Temple and Schur bounds for Ni₃Cr₂ as an edge-capped cubane

Sites 1, 2 are Cr³⁺ (s = 3/2); sites 3, 4, 5 are Ni²⁺ (s = 1). H = Σ J Sᵢ·Sⱼ over 8 bonds (model values, cm⁻¹):
J = 8 on 1–2, 1–5
J = 7 on 2–5
J = −5 on 2–3
J = 4 on 3–4
J = −4 on 1–3, 1–4, 2–4
Bound E(S), the lowest energy of total spin S, and find the ground state's spin.

Bounds are rounded outwards (lower ones down, upper ones up), and the squared elements w and the terms of Schur's sum are rounded up. Errors and differences come from the printed numbers.

With S(…) summing spins, H is H₀ = 7 S₂·S₅ + 8 S₁·S(2,5) + 4 S₃·S₄ − 4 S(1,2,5)·S(3,4) plus V = −S₂·S₃ + 4 S₃·S₅ + 4 S₄·S₅. If S(2,5), S(1,2,5) and S(3,4) have spins a, b and c, H₀ has Kambe's levels ε = −0.5 a(a+1) + 6 b(b+1) + 4 c(c+1) − 2 S(S+1) − 43.125. Piece by piece,
  4 S₅·S(3,4) ≥ −4×1×(2 + 1) = −12
  −S₂·S₃ ≥ −(3/2)×1 = −1.5
So V ≥ −12 − 1.5 = −13.5.

By Weyl, a sector's nth level is at least its nth ε − 13.5; ρ is this bound for n = 2. Its first Kambe state has ⟨H⟩ = η ≥ E, where each bond of V adds J × projection factors × the dot product of the groups it joins. V's squared elements w to other states follow from 6j symbols, and only nonzero ones are listed. Temple gives E ≥ η − Σw/(ρ − η) if η < ρ. The Schur complement gives E ≥ L if L < ρ and Σ w/(ε − 13.5 − L) ≤ η − L.

S = 0, 7 multiplets: (a, b, c) = (3/2, 0, 0) at ε = −45, (5/2, 1, 1) at −27.5, (3/2, 1, 1) at −25, (1/2, 1, 1) at −23.5, …
  η = −45 + 0 + 0 + 0 = −45, and ρ = −41.
  To (5/2, 1, 1) at −27.5: w = (−1 − 4 + 4)²×3/5 = 0.6
  To (3/2, 1, 1) at −25: w = (−11×1 + 4×4 − 4×4)²×1/90 < 1.345
  To (1/2, 1, 1) at −23.5: w = (−1 − 4 + 4)²×5/9 < 0.5556
  Temple: E ≥ −45 − 2.5006/4 ≥ −45.626.
  Schur: L = −45.398 works, as 0.6/4.398 + 1.345/6.898 + 0.5556/8.398 ≤ 0.1365 + 0.195 + 0.0662 = 0.3977 ≤ 0.398.

S = 1, 18 multiplets: (a, b, c) = (3/2, 0, 1) at ε = −41, (5/2, 1, 0) at −39.5, (3/2, 1, 0) at −37, (1/2, 1, 0) at −35.5, …
  η = −41 + 0 + 0 + 0 = −41, and ρ = −53.
  To (5/2, 1, 0) at −39.5: w = (−1 − 4 + 4)²×1/5 = 0.2
  To (3/2, 1, 0) at −37: w = (−11×1 + 4×4 − 4×4)²×1/270 < 0.4482
  To (1/2, 1, 0) at −35.5: w = (−1 − 4 + 4)²×5/27 < 0.1852
  To (5/2, 1, 1) at −31.5: w = (−1 − 4 − 4)²×3/20 = 12.15
  To (3/2, 1, 1) at −29: w = (−11×1 + 4×4 + 4×4)²×1/360 = 1.225
  To (1/2, 1, 1) at −27.5: w = (−1 − 4 − 4)²×5/36 = 11.25
  To (5/2, 1, 2) at −15.5: w = (−1 − 4 + 4)²×1/4 = 0.25
  To (3/2, 1, 2) at −13: w = (−11×1 + 4×4 − 4×4)²×1/216 < 0.5602
  To (1/2, 1, 2) at −11.5: w = (−1 − 4 + 4)²×25/108 < 0.2315
  Temple fails, as η ≥ ρ.
  Schur: L = −53.022 works, as 0.2/0.022 + 0.4482/2.522 + 0.1852/4.022 + 12.15/8.022 + 1.225/10.522 + 11.25/12.022 + 0.25/24.022 + 0.5602/26.522 + 0.2315/28.022 ≤ 9.091 + 0.1778 + 0.0461 + 1.5146 + 0.1165 + 0.9358 + 0.0105 + 0.0212 + 0.0083 = 11.9218 ≤ 12.022.

S = 2, 21 multiplets: (a, b, c) = (5/2, 1, 1) at ε = −39.5, (3/2, 1, 1) at −37, (1/2, 1, 1) at −35.5, (3/2, 0, 2) at −33, …
  η = −39.5 − 1×(21/20)×(1/2) + 4×(1/2)×(7/10) + 4×(1/2)×(7/10) = −37.225, and ρ = −50.5.
  To (3/2, 1, 1) at −37: w = (−1 − 4 − 4)²×27/800 < 2.734
  To (3/2, 0, 2) at −33: w = (−1 − 4 + 4)²×3/20 = 0.15
  To (5/2, 1, 2) at −23.5: w = (−3×1 + 2×4 − 2×4)²×147/1600 < 0.8269
  To (5/2, 2, 0) at −23.5: w = (−3×1 + 2×4 − 2×4)²×21/500 = 0.378
  To (3/2, 1, 2) at −21: w = (−1 − 4 + 4)²×81/800 < 0.1013
  To (3/2, 2, 0) at −21: w = (−1 − 4 + 4)²×3/250 = 0.012
  To (5/2, 2, 1) at −15.5: w = (−3×1 + 2×4 + 2×4)²×189/8000 < 3.993
  To (3/2, 2, 1) at −13: w = (−1 − 4 − 4)²×27/4000 < 0.5468
  To (5/2, 2, 2) at 0.5: w = (−3×1 + 2×4 − 2×4)²×147/8000 < 0.1654
  To (3/2, 2, 2) at 3: w = (−1 − 4 + 4)²×21/4000 = 0.00525
  Temple fails, as η ≥ ρ.
  Schur: L = −50.709 works, as 2.734/0.209 + 0.15/4.209 + 0.8269/13.709 + 0.378/13.709 + 0.1013/16.209 + 0.012/16.209 + 3.993/21.709 + 0.5468/24.209 + 0.1654/37.709 + 0.00525/40.209 ≤ 13.0814 + 0.0357 + 0.0604 + 0.0276 + 0.0063 + 0.0008 + 0.184 + 0.0226 + 0.0044 + 0.0002 = 13.4234 ≤ 13.484.

S = 3, 17 multiplets: (a, b, c) = (5/2, 1, 2) at ε = −35.5, (3/2, 1, 2) at −33, (1/2, 1, 2) at −31.5, (5/2, 2, 1) at −27.5, …
  η = −35.5 − 1×(21/20)×(1/2)×2 + 4×(1/2)×(7/10)×2 + 4×(1/2)×(7/10)×2 = −30.95, and ρ = −46.5.
  To (3/2, 1, 2) at −33: w = (−1 − 4 − 4)²×27/200 = 10.935
  To (5/2, 2, 1) at −27.5: w = (−3×1 + 2×4 − 2×4)²×63/2000 = 0.2835
  To (3/2, 2, 1) at −25: w = (−1 − 4 + 4)²×9/1000 = 0.009
  To (5/2, 2, 2) at −11.5: w = (−3×1 + 2×4 + 2×4)²×63/1000 = 10.647
  To (3/2, 2, 2) at −9: w = (−1 − 4 − 4)²×9/500 = 1.458
  Temple fails, as η ≥ ρ.
  Schur: L = −47.199 works, as 10.935/0.699 + 0.2835/6.199 + 0.009/8.699 + 10.647/22.199 + 1.458/24.699 ≤ 15.6438 + 0.0458 + 0.0011 + 0.4797 + 0.0591 = 16.2295 ≤ 16.249.

Diagonalization certifies −45.151640 ≤ E(0) ≤ −45.151639. Errors from that upper end, relative to η − E ≈ −45 + 45.151639 = 0.151639, with Schur and Ritz keeping the lowest Kambe states exactly:
  Weyl: ≥ −58.5 (8803%)
  Temple: ≥ −45.626 (313%)
  1 state: ≥ −45.398 (162%), ≤ −45 (100%)
  2 states: ≥ −45.411 (171%), ≤ −45.046 (70%)
  3 states: ≥ −45.164 (8.2%), ≤ −45.1444 (4.8%)
  5 states: ≥ −45.151658 (0.013%), ≤ −45.151600 (0.026%)
Schur's bound holds at every size, but need not rise with it.
Second-order perturbation theory, −45 − 0.6/17.5 − 1.345/20 − 0.5556/21.5 ≈ −45.127, is too high by 16% of η − E.

For other spins Weyl gives E(4) ≥ −41 from (5/2, 2, 2), E(5) ≥ −25 from (5/2, 3, 2), E(6) ≥ −1 from (5/2, 4, 2). That leaves S = 0, 1, 2 and 3 open. With every sector diagonalized, E(0) ≤ −45.151639 and any other spin has E ≥ −43.3423, so 0 is lowest, by at least 1.809339 cm⁻¹.